Two-electron density-matrix bounds for HPB⁻, (10e, 9o)

The model geometry is Cs, with these bond lengths in Å: B–P 1.79; P–H 1.49. Angle: H–P–B 57°. H is the Coulomb Hamiltonian of 10 electrons in the 9 natural orbitals of a ¹A′ CASSCF/def2-TZVP solution, with 6 inner orbitals (5 a′, 1 a″) kept full. This finite model is defined by its integrals in double precision, and its lower bounds say nothing about the continuum.

Orbitals (Cs labels; main atomic weights):
1 (a′): σ(B–P, P–H); P 3s 67%, H 1s 10%
2 (a′): σ(B–P); P 3p 57%, B 2p 35%
3 (a′): σ(P–H); P 3p 29%, H 1s 25%, B 2s 21%
4 (a′): mixed; B 2s 46%, P 3p 24%
5 (a″): π(B–P); P 3p 74%, B 2p 25%
6 (a″): π*(B–P); B 2p 66%, P 3p 26%
7 (a′): in-plane π*(B–P); B 2p 62%, P 3p 34%
8 (a′): σ*(B–P, P–H); B 2p 31%, H 1s 31%, P 3p 19%
9 (a′): σ*(B–P, P–H); P 3p 32%, B 2p 17%, H 1s 16%, non-valence 20%

The determinant Φ with occupations |222220000⟩ lies at −365.9210 hartree. E is H's lowest singlet eigenvalue, in millihartree (mEh) from there, and −E will be called the correlation energy. How closely does each positivity condition bound E, and what does it forbid?

Energy bounds are rounded outwards (lower ones down, upper ones up). The gaps and percentages that follow come from the printed numbers, and are rounded down where marked ≥.

⟨H⟩ is linear in the one- and two-electron density matrices (the moments), so its minimum under conditions that every state obeys is a lower bound, here certified in interval arithmetic. The minimizing moments are called the optimum. With annihilators a, occupations n = a†a and their total N, ⟨B†B⟩ ≥ 0 for any linear combination B of monomials aa (D), a†a† (Q) or a†a (G). For aaa (T1) or a†aa (T2), the three-electron terms cancel in ⟨B†B + BB†⟩ ≥ 0. The moments are spin-invariant, and obey the sum rules ⟨X(N − 10)⟩ = ⟨XS_z⟩ = 0 for X = 1 or a†a. So the 10 electrons form 15 singlet and 30 triplet pairs, and the 8 holes 10 and 18. The 990 distinct moments fill blocks of these sizes.
operators | A′ | A″
D, Q, spin 0 | 31 | 14
D, Q, spin 1 | 22 | 14
G, spin 0 | 53 | 28
G, spin 1 | 53 | 28
T1, spin 1/2 | 140 | 100
T1, spin 3/2 | 42 | 42
T2, spin 1/2 | 427 | 302
T2, spin 3/2 | 182 | 142

H couples Φ by V = 81 mEh to a function with occupations |222202000⟩ that lies Δ = 536 above it, so those two alone reach about Δ/2 − √(V² + Δ²/4) = −12. Full CI (2,744 ¹A′ functions) gives a state Ψ with the leading weights |222220000⟩ 0.914, |222202000⟩ 0.012, |222020200⟩ 0.0067, |212211010⟩ 0.0046, |222111100⟩ 0.0043, |212211001⟩ 0.0042 and occupations 1.993, 1.965, 1.961, 1.952, 1.950, 0.058, 0.057, 0.038, 0.026. Ψ proves E ≤ −86.752 and is numerically exact, so a lower bound's gap to that is its own slack. Among cheaper upper bounds, CISD (133 functions) gives −79.7, CISDT (563 functions) gives −81.9 and CISDTQ (1,429 functions) gives −86.49.

In the ladder, Pauli caps each spin orbital at one electron. An eigenvalue is the least value of a condition's mean square over B with coefficients of norm 1, and the last column has those below −10⁻⁵ of the next two conditions, at each optimum.
conditions | E ≥ | gap | gap over −E | seconds | eigenvalues
D | −5263 | 5176.248 | 5967% | 0.4 | Q −3.7, G −19
D+Pauli | −3587 | 3500.248 | 4035% | 0.3 | Q −1.0, G −7.3
DQ | −895 | 808.248 | 932% | 0.4 | G −3.0, T1 −0.50
DG | −133.7 | 46.948 | 54% | 0.5 | Q −0.072, T1 −0.066
DQG | −112.3 | 25.548 | 29% | 0.5 | T1 −0.021, T2 −0.033
DQG+T1 | −97.49 | 10.738 | 12% | 1.5 | T2 −0.0065
DQG+T2 | −87.652 | 0.900 | 1.0% | 12 | –
DQG+T1+T2 | −87.652 | 0.900 | 1.0% | 13 | –

D alone lets orbital 1 [σ(B–P, P–H)] hold 4.23 electrons, and Pauli closes 32% of the D gap.

The D+Pauli optimum violates Q, for example on orbitals 1 [σ(B–P, P–H)] and 7 [in-plane π*(B–P)]. For B = a†₁↑a†₇↑, B†B = (1−n₁↑)(1−n₇↑) = 1 − n₁↑ − n₇↑ + n₁↑n₇↑ has the mean 0.002 in Ψ, but −0.780 in that optimum. In all, Q closes 77% of the D+Pauli gap. Imposing this inequality alone gives E ≥ −3505, or 3.0% of the gain from Q. All of Q on these 2 orbitals gives E ≥ −3489, or 3.6% of that gain.

The DQ optimum violates G, for example on orbitals 5 [π(B–P)] and 6 [π*(B–P)]. Take B₁ = a†₆↑a₅↓ and B₂ = a†₅↑a₆↓.
rounded mean of | Ψ | DQ
B₁†B₁ = n₅↓(1−n₆↑) = n₅↓ − n₅↓n₆↑ | 0.960 | −0.347
B₂†B₂ = (1−n₅↑)n₆↓ = n₆↓ − n₅↑n₆↓ | 0.014 | −0.355
B₁†B₂ = a†₅↓a₆↑a†₅↑a₆↓ = −a†₅↑a†₅↓a₆↓a₆↑ | 0.110 | 0.993
The last column's −0.355 for B₂ is already impossible, and the cross term makes it worse. For B = B₁ − B₂, ⟨B†B⟩ = −0.347 − 0.355 − 2×0.993 = −2.688, against 0.754 in Ψ. In all, G closes 97% of the DQ gap. Imposing this 2×2 block alone gives E ≥ −845, or 6.4% of the gain from G. All of G on these 2 orbitals gives E ≥ −822, or 9.3% of that gain.

The DG optimum violates Q, for example on orbitals 5 [π(B–P)] and 6 [π*(B–P)]. Take B₁ = a†₆↑a†₆↓ and B₂ = a†₅↑a†₅↓.
rounded mean of | Ψ | DG
B₁†B₁ = (1−n₆↑)(1−n₆↓) = 1 − n₆↑ − n₆↓ + n₆↑n₆↓ | 0.960 | 0.944
B₂†B₂ = (1−n₅↑)(1−n₅↓) = 1 − n₅↑ − n₅↓ + n₅↑n₅↓ | 0.014 | 0.011
B₁†B₂ = a₆↓a₆↑a†₅↑a†₅↓ = a†₅↑a†₅↓a₆↓a₆↑ | −0.110 | −0.130
In the last column the cross term's size exceeds the Cauchy–Schwarz limit √(0.944×0.011) = 0.102. For B = B₁ + 6B₂, ⟨B†B⟩ = 0.944 + 36×0.011 − 12×0.130 = −0.220, against 0.144 in Ψ. In all, Q closes 46% of the DG gap. Imposing this 2×2 block alone gains next to nothing. All of Q on these 2 orbitals gains next to nothing.

The DQG optimum violates T1, for example on orbitals 3 [σ(P–H)], 4 [mixed], 6 [π*(B–P)] and 7 [in-plane π*(B–P)]. Take B₁ = a₇↑a₆↑a₃↑ and B₂ = a₇↑a₆↑a₄↑ (braces are anticommutators).
rounded mean of | Ψ | DQG
{B₁†, B₁} = n₃↑n₆↑n₇↑ + (1−n₃↑)(1−n₆↑)(1−n₇↑) = 1 − n₃↑ − n₆↑ − n₇↑ + n₃↑n₆↑ + n₃↑n₇↑ + n₆↑n₇↑ | 0.008 | 0.002
{B₂†, B₂} = n₄↑n₆↑n₇↑ + (1−n₄↑)(1−n₆↑)(1−n₇↑) | 0.009 | 0.001
{B₁†, B₂} = [n₆↑n₇↑ − (1−n₆↑)(1−n₇↑)]a†₃↑a₄↑ = −(1 − n₆↑ − n₇↑)a†₃↑a₄↑ | −0.002 | −0.008
In the last column the cross term's size exceeds the Cauchy–Schwarz limit √(0.002×0.001) = 0.001. For B = B₁ + B₂, ⟨B†B + BB†⟩ = 0.002 + 0.001 − 2×0.008 = −0.013, against 0.013 in Ψ. In all, T1 closes 58% of the DQG gap. Imposing this 2×2 block alone gives E ≥ −112.0, or 2.0% of the gain from T1. All of T1 on these 4 orbitals gives E ≥ −112.0, or 2.0% of that gain.

The DQG optimum violates T2, for example on orbitals 4 [mixed], 5 [π(B–P)] and 7 [in-plane π*(B–P)]. Take B₁ = a†₅↑a₇↑a₄↑ and B₂ = a†₅↓a₇↓a₄↑.
rounded mean of | Ψ | DQG
{B₁†, B₁} = n₄↑(1−n₅↑)n₇↑ + (1−n₄↑)n₅↑(1−n₇↑) = n₅↑ − n₄↑n₅↑ + n₄↑n₇↑ − n₅↑n₇↑ | 0.0115 | 0.0017
{B₂†, B₂} = n₄↑(1−n₅↓)n₇↓ + (1−n₄↑)n₅↓(1−n₇↓) | 0.0128 | −0.0008
{B₁†, B₂} = −[n₄↑ + (1−n₄↑)]a†₅↓a†₇↑a₇↓a₅↑ = −a†₅↓a†₇↑a₇↓a₅↑ | −0.0012 | −0.0033
The last column's −0.0008 for B₂ is already impossible, and the cross term makes it worse. For B = B₁ + B₂, ⟨B†B + BB†⟩ = 0.0017 − 0.0008 − 2×0.0033 = −0.0057, against 0.0219 in Ψ. In all, T2 closes 96% of the DQG gap. Imposing this 2×2 block alone gains next to nothing. All of T2 on these 3 orbitals gains next to nothing.

T2 closes 92% of the DQG+T1 gap. Its eigenvalue −0.0065 at that optimum belongs to B = 0.26 a†₄↑a₇↑a₃↑ + 0.23 a†₃↑a₇↑a₄↑ + 0.23 a†₄↓a₇↑a₃↓ + 0.20 a†₇↓a₆↓a₆↑ + 0.19 a†₃↓a₇↑a₄↓ + …

The optima's moments, here and above, are uncertified. In this selection, n with no arrow counts both spins, and S is an orbital's spin.
rounded mean of | Ψ | DQG+T1+T2 | DQG+T1 | DQG | DQ
n₁ | 1.993 | 1.992 | 1.990 | 1.985 | 1.474
n₂ | 1.965 | 1.964 | 1.950 | 1.950 | 1.010
n₃ | 1.961 | 1.959 | 1.954 | 1.945 | 1.348
n₄ | 1.952 | 1.951 | 1.944 | 1.939 | 1.167
n₅ | 1.950 | 1.948 | 1.939 | 1.931 | 1.011
n₆ | 0.058 | 0.060 | 0.070 | 0.079 | 0.996
n₇ | 0.057 | 0.059 | 0.073 | 0.083 | 0.999
n₈ | 0.038 | 0.039 | 0.046 | 0.050 | 1.004
n₉ | 0.026 | 0.027 | 0.033 | 0.041 | 0.991
a†₆↑a†₆↓a₅↓a₅↑ | −0.110 | −0.110 | −0.115 | −0.113 | −0.993
a†₇↑a†₇↓a₄↓a₄↑ | −0.083 | −0.083 | −0.090 | −0.096 | 0.170
a†₇↑a†₇↓a₃↓a₃↑ | −0.063 | −0.064 | −0.069 | −0.074 | −0.363
S₅·S₆ | −0.013 | −0.012 | −0.013 | −0.012 | 0.937
S₃·S₇ | −0.007 | −0.007 | −0.007 | −0.006 | 0.020

So −87.652 ≤ E ≤ −86.752. CISD provably holds at least 79.7/112.3 ≥ 70.9% of the correlation energy by DQG, and 79.7/87.652 ≥ 90.9% by DQG+T1+T2.